Temple's bound with a proved gap for a 15-site piece of the square lattice in the Hubbard model

The sites, with one orbital each, lie on a square grid:

     1   2
 3   4   5
 6   7   8   9  10
        11      12
        13  14  15

The 18 nearest-neighbour bonds are 1–2, 3–4–5, 6–7–8–9–10, 13–14–15, 1–4, 2–5, 3–6, 4–7, 5–8, 8–11, 10–12, 11–13 and 12–15. The Hamiltonian is H = −t Σ hᵢⱼ + U Σ nᵢ↑nᵢ↓, where hᵢⱼ = Σσ (c†ᵢσ cⱼσ + h.c.) hops along a bond. Here t = 1 and U = 8, so energies are in units of t.

With three electrons and total spin 1/2, this finite lattice model has 1,120 multiplets, with energies E₀ ≤ E₁ ≤ …. We bound E₀ from both sides, using only products of the Hamiltonian with vectors.

Bounds are rounded outwards: lower ones (including Temple's ρ) down, and upper ones (the mean energies) up. Differences and percentages come from the printed numbers.

Temple's inequality says that a state with mean energy m and variance σ² gives E₀ ≥ m − σ²/(ρ − m), provided that m < ρ ≤ E₁. It follows from ⟨(H − E₀)(H − ρ)⟩ ≥ 0. A Ritz value for E₁ is an upper bound, so it can't serve as ρ. But the repulsion is positive, so no level Eⱼ falls as U grows, and at U = 0 all are known. The one-electron levels are ±2.7868, ±1.9608, ±1.4855, ±1.4142 (twice), ±0.4267 and 0 (three times). Listing their occupations from the lowest up, the free doublets begin:

level | occupations | energy
E₀ | 21 | −7.5344
E₁ | 201 | −7.0591
E₂–E₃ | 2001, 20001 | −6.9878
E₄ | 12 | −6.7084
E₅–E₆ | 111 | −6.2331

The free E₁ gives ρ = −7.060, but at U = 8 the best trial state has m = −7.0047749, which is above it. So start from E₄ ≥ −6.709 and raise U in steps, with the start and the steps planned from the numerical low spectrum up to the final U. Eⱼ ≥ x means that at most j levels lie below x, so finding i of them in a window under x leaves at most j − i below the window, there and at all larger U. Residuals verify each value to 10⁻⁴ (0.01 s in all, without the planning).

U | known | eigenvalues found below that | conclusion
1.65 | E₄ ≥ −6.709 | −6.7118 | E₃ ≥ −6.712
2.4 | E₃ ≥ −6.712 | −6.7181, −6.7427 | E₁ ≥ −6.743

So ρ = −6.743 is valid at U = 8, whereas such a chain from E₂ is estimated to end near −6.99. The trial states are Lanczos vectors grown from the free ground doublet, which has Σ⟨nᵢ↑nᵢ↓⟩ = 2×0.00585 + 2×0.00360 + 0.05766 + 2×0.02490 + 0.03859 + 2×0.00361 + 2×0.00066 + 2×0.00017 + 0.00009 = 0.17392, and so m ≈ −7.5344 + 8×0.17392. The tridiagonal matrix begins with −6.14, 5.51, −0.40, 0.66, 3.38 on its diagonal and 3.03, 2.79, 3.23, 4.48 beside it. Lehmann's bound is Temple's for the vector of the same Krylov space that makes it highest. Widths are shares of the 0.863 that m gains in all.

Lanczos steps | m ≥ E₀ | σ² | ρ − m | Temple | width | Lehmann | width
0 | −6.142 | 9.20 | −0.601 | no bound | – | no bound | –
1 | −6.885 | 0.441 | 0.142 | −10.0 | 361% | −9.9 | 349%
2 | −6.958 | 0.126 | 0.215 | −7.55 | 69% | −7.42 | 54%
3 | −6.979 | 0.0708 | 0.236 | −7.28 | 35% | −7.16 | 21%
4 | −6.989 | 0.0290 | 0.246 | −7.11 | 14% | −7.058 | 8.0%
6 | −6.998 | 0.0167 | 0.255 | −7.064 | 7.6% | −7.020 | 2.5%
8 | −7.0035 | 0.00519 | 0.2605 | −7.024 | 2.4% | −7.0105 | 0.81%
10 | −7.0046 | 0.000846 | 0.2616 | −7.0079 | 0.38% | −7.0062 | 0.19%
12 | −7.00475 | 0.000105 | 0.26175 | −7.00516 | 0.048% | −7.00499 | 0.028%
15 | −7.0047749 | 0.0000062 | 0.2617749 | −7.004799 | 0.0028% | −7.004789 | 0.0016%

Taking E₀ ≈ −7.0047749, after four steps the upper bound is off by 0.016 and Temple's by 0.11. The inequality allows the admixed states to sit at ρ, 0.262 above E₀, while their typical excitation energy σ²/(m − E₀) is 0.0290/0.016 ≈ 1.8. The numerical E₁ ≈ −6.536 in place of ρ would narrow Temple's last bracket by a factor of 1.79. Temple's last bound is −7.004799, and Lehmann's best gives −7.004789 ≤ E₀ ≤ −7.0047749. This doublet is nondegenerate, with the next at least 0.2617749 higher.